Weighted clusters for the spin-1/2 Heisenberg model in a field on a bond-depleted body-centred cubic lattice, J = (1, 0.3, 1, 0.5), h = 2

Spins 1/2 sit on an infinite body-centred cubic lattice with 1/5 of its bonds removed. Its 3D cell has five sites (A1 to A4, B), and A2(−1,0,0) is A2 shifted by (−1,0,0) cells. Each cell's 16 bonds form four symmetry classes:
class 1, J₁ = 1: A1–A2, A1–A2(−1,0,0), A3–A4, A3–A4(−1,0,0) (making chains)
class 2, J₂ = 0.3: A1–A3(−1,0,1), A1–A4(−1,−1,1), A2–A3(−1,0,0), A2–A4(−1,−1,0) (making squares)
class 3, J₃ = 1: A1–A3(0,0,1), A1–A4(0,−1,1), A2–A3, A2–A4(0,−1,0) (making squares)
class 4, J₄ = 0.5: A1–B(0,−1,0), A2–B, A3–B(−1,0,−1), A4–B (making four-arm stars)
H = Σ J Sᵢ·Sⱼ − h Σ Sᶻᵢ counts each bond once, with h = 2 and ħ = 1. Bound the ground-state energy per site, e.

Bounds are rounded outwards (lower ones down, upper ones up), and the levels in the term-by-term sum down. Unless stated otherwise, gaps and percentages come from the printed numbers.

Let c₁, c₂, c₃, c₄ be the means of ⟨S·S⟩ over each class and m(A), m(B) those of ⟨Sᶻ⟩ over each letter's sites. Then e = 0.8 c₁ + 0.24 c₂ + 0.8 c₃ + 0.4 c₄ − 1.6 m(A) − 0.4 m(B). Let each bond take the field (20/51)|J| from an A site and |J| from a B site. One bond splits by its total Sᶻ, with levels −0.75, 0.25, −29/204, 131/204 in classes 1 and 3; −0.225, 0.075, −29/680, 131/680 in class 2; −0.125 ± √(0.25² + (31/204)²), −91/408, 193/408 in class 4. Term by term, e ≥ −(8/5) × 0.75 − (4/5) × 0.225 − (4/5) × 0.4176 > −1.7141.

Any state bounds e from above. These repeat a unit along the given cell vectors, perhaps with commuting or disjoint gates on top, so that interval arithmetic can evaluate them on the infinite lattice.
optimized unit | repeated by | e ≤
ten unentangled spins | (1,0,0) (1,−1,1) (0,1,1) | −0.8177
ten spins with 32 commuting gates exp(−iθSᶻSᶻ), one a bond, in local axes | (1,0,0) (1,−1,1) (0,1,1) | −0.8908
one 16-site and four 1-site clusters | (2,0,0) (1,−1,1) (0,1,1) | −0.8675
one 16-site and four 1-site clusters joined by five 4-site gates | (2,0,0) (1,−1,1) (0,1,1) | −0.8947

For Anderson's cluster bound, spread one cell's total couplings, 4 for c₁, 1.2 for c₂, 4 for c₃, 2 for c₄, −8 for m(A) and −2 for m(B), over the matching terms in a cluster, to make an operator W. Averaged over its symmetry copies, ⟨W⟩ = 5e in the ground state, so e ≥ λ/5 for its lowest eigenvalue λ. The weights can be tuned, and other terms added with weights that cancel over equivalent places, since neither changes that average. These are five of 35 clusters tried with tuned weights, each the best trade-off of bound and simplicity in its size range, except IV, picked as a weaker contrast:
I, a square with three of its 19 neighbours: A1, A2, A3(−1,0,0), A2(−1,0,0), A4(−1,−1,0), B(−1,0,0), A3(0,0,1)
II, A1 with its seven neighbours and one further site: A1, A2(−1,0,0), A2, A3(−1,0,1), A3(0,0,1), A4(−1,−1,1), A4(0,−1,1), A2(0,0,1), B(0,−1,0)
III, A1 with its seven neighbours and four further sites: A1, A2(−1,0,0), A2, A3(−1,0,1), A3(0,0,1), A4(−1,−1,1), A4(0,−1,1), A2(0,0,1), B(0,−1,0), A1(−1,0,0), A1(1,0,0), A3(−1,0,0)
IV, a square with eight of its 17 neighbours: A1, A3(0,0,1), A1(1,0,0), A4(0,−1,1), A2, A2(0,0,1), A2(1,0,1), A4(1,−1,1), A3(1,−1,1), B(0,−1,0), A3(−1,0,1), A4(−1,0,1)
V, A1 with its seven neighbours and five further sites: A1, A2(−1,0,0), A2, A3(−1,0,1), A3(0,0,1), A4(−1,−1,1), A4(0,−1,1), A2(0,0,1), B(0,−1,0), A1(−1,0,0), A1(1,0,0), A3(0,−1,1), A3(−1,0,0)

The table has certified lower bounds on e, with the number of free weights in brackets. The gap is from a row's best bound to the best trial state's energy, relative to that energy's magnitude, 0.8947.
cluster | sites | bonds by class | equal weights | tuned weights | added pair terms | added three-site terms | gap | seconds
I | 7 | 2+2+3+2 | −1.1505 | −1.0438 (10) | −1.0419 (24) | −1.0387 (32) | 16% | 0.7
II | 9 | 2+4+4+1 | −1.3943 | −0.9739 (14) | −0.9617 (44) | −0.9603 (96) | 7.3% | 4
III | 12 | 4+7+7+1 | −1.1929 | −0.9664 (25) | −0.9519 (93) | not run | 6.4% | 35
IV | 12 | 6+6+6+2 | −1.0590 | −0.9960 (26) | −0.9866 (96) | not run | 10% | 15
V | 13 | 6+7+7+1 | −1.1280 | −0.9631 (28) | not run | not run | 7.6% | 11
On III, tuned weights close 76% of the gap from −1.1929 and added pair terms 4.9%. The 9 sites of II beat the 12 of IV by 0.0263.

Number the sites of I from 1 to 7. Each row's terms share its weight evenly.
for | terms | equal weight | mean in a ground state of that W | tuned weight
c₁ | 1–2 | 2 | −0.524 | 1.54
c₁ | 1–4 | 2 | −0.340 | 2.46
c₂ | 2–3 | 0.6 | −0.177 | 0.6
c₂ | 2–5 | 0.6 | −0.177 | 0.6
c₃ | 1–7 | 4/3 | −0.241 | 1.22
c₃ | 3–4 | 4/3 | −0.382 | 1.39
c₃ | 4–5 | 4/3 | −0.382 | 1.39
c₄ | 4–6 | 1 | −0.261 | 1.33
c₄ | 6–7 | 1 | 0.084 | 0.67
m(A) | 1 | −4/3 | 0.058 | −2.07
m(A) | 2 | −4/3 | 0.062 | −1.05
m(A) | 3 | −4/3 | 0.359 | −0.64
m(A) | 4 | −4/3 | −0.145 | −2.9
m(A) | 5 | −4/3 | 0.359 | −0.64
m(A) | 7 | −4/3 | 0.363 | −0.7
m(B) | 6 | −2 | 0.443 | −2
Equal weights let m(A) be −0.145 on site 4 but 0.363 on the equivalent site 7. Tuning gives these two terms the weights −2.9 and −0.70, and both means become 0.114 in a mixture of the tuned W's lowest states. For total Sᶻ = −1/2, 1/2, 3/2, 5/2, 7/2, W's lowest levels are −4.4008, −5.2176, −5.2196, −4.5559, −2.2000, and no other sector goes below the least of them. With these rounded weights, interval Cholesky factorization proves W ≥ −5.2197, so e ≥ −1.0440. The table's −1.0438 comes from a separate certificate, with the weights tuned to seven decimals.

That optimum still tells apart operators that the lattice makes equivalent. Added terms equalize the sets (a) and (b) in turn, each the best of up to four tried, using three of the 14 further free weights.
set | added terms | mean just before its turn | weight
(a) | Sᶻ₁Sᶻ₅ | 0.033 | 0.56
(a) | Sᶻ₂Sᶻ₇ | 0.010 | −0.56
(b) | Sᶻ₁Sᶻ₇ | −0.083 | −1.02
(b) | Sᶻ₃Sᶻ₄ | −0.078 | −0.28
(b) | Sᶻ₄Sᶻ₅ | −0.076 | 1.3
The 16 earlier weights are now 1.58, 2.42, 0.59, 0.61, 1.67, 1.44, 0.89, 1.33, 0.67, −2.06, −1.02, −0.64, −2.84, −0.8, −0.64, −2. With this rounding, W ≥ −5.2127, so e ≥ −1.0426, a gain of 0.0014. With unrounded weights, the two steps bring 47% and 53% of the gain. The table's −1.0419 comes from a separate certificate, with all 24 free weights tuned to seven decimals.

The best lower bound is the table's entry for III with added pair terms, whose certificate isn't printed. So −0.9519 ≤ e ≤ −0.8947, which is 0.0770 to 0.1342 below the unentangled state's −0.8177. Diagonalizing 15 sites with periods (2,0,1) (1,1,0) (1,0,−1) gives an uncertified −0.7688, which the upper bound rules out for the infinite lattice.
uncertified mean | optimum of cluster III | best trial state | difference × coefficient in e
c₁ | −0.2898 | −0.2585 | 0.0250
c₂ | −0.2110 | −0.1724 | 0.0093
c₃ | −0.2975 | −0.2612 | 0.0290
c₄ | −0.0946 | −0.0349 | 0.0239
m(A) | 0.1377 | 0.1539 | −0.0259
m(B) | 0.4330 | 0.4434 | −0.0042
The last column adds up to 0.0571, which differs from cluster III's gap of 0.0572 owing to rounding.

Retuning cluster III, without added terms, at other values of h gives these bounds, beside some of its uncertified means:
h | e ≥ | m(A) | m(B)
0.5 | −0.7579 | 0.03 | 0.19
1 | −0.8040 | 0.07 | 0.33
1.5 | −0.8742 | 0.10 | 0.40
2.5 | −1.0764 | 0.19 | 0.45
3 | −1.2075 | 0.23 | 0.47
4 | −1.5262 | 0.32 | 0.48
Used as a trial state at another h, the original ground state has energy e + (−0.8 m(A) − 0.2 m(B))(h − 2), which can't be below that row's bound. Since e ≤ −0.8947, h = 3 gives 0.8 m(A) + 0.2 m(B) ≤ (−1.2075 + 0.8947)/(−1) ≤ 0.313 and h = 0.5 gives 0.8 m(A) + 0.2 m(B) ≥ (−0.7579 + 0.8947)/1.5 ≥ 0.091.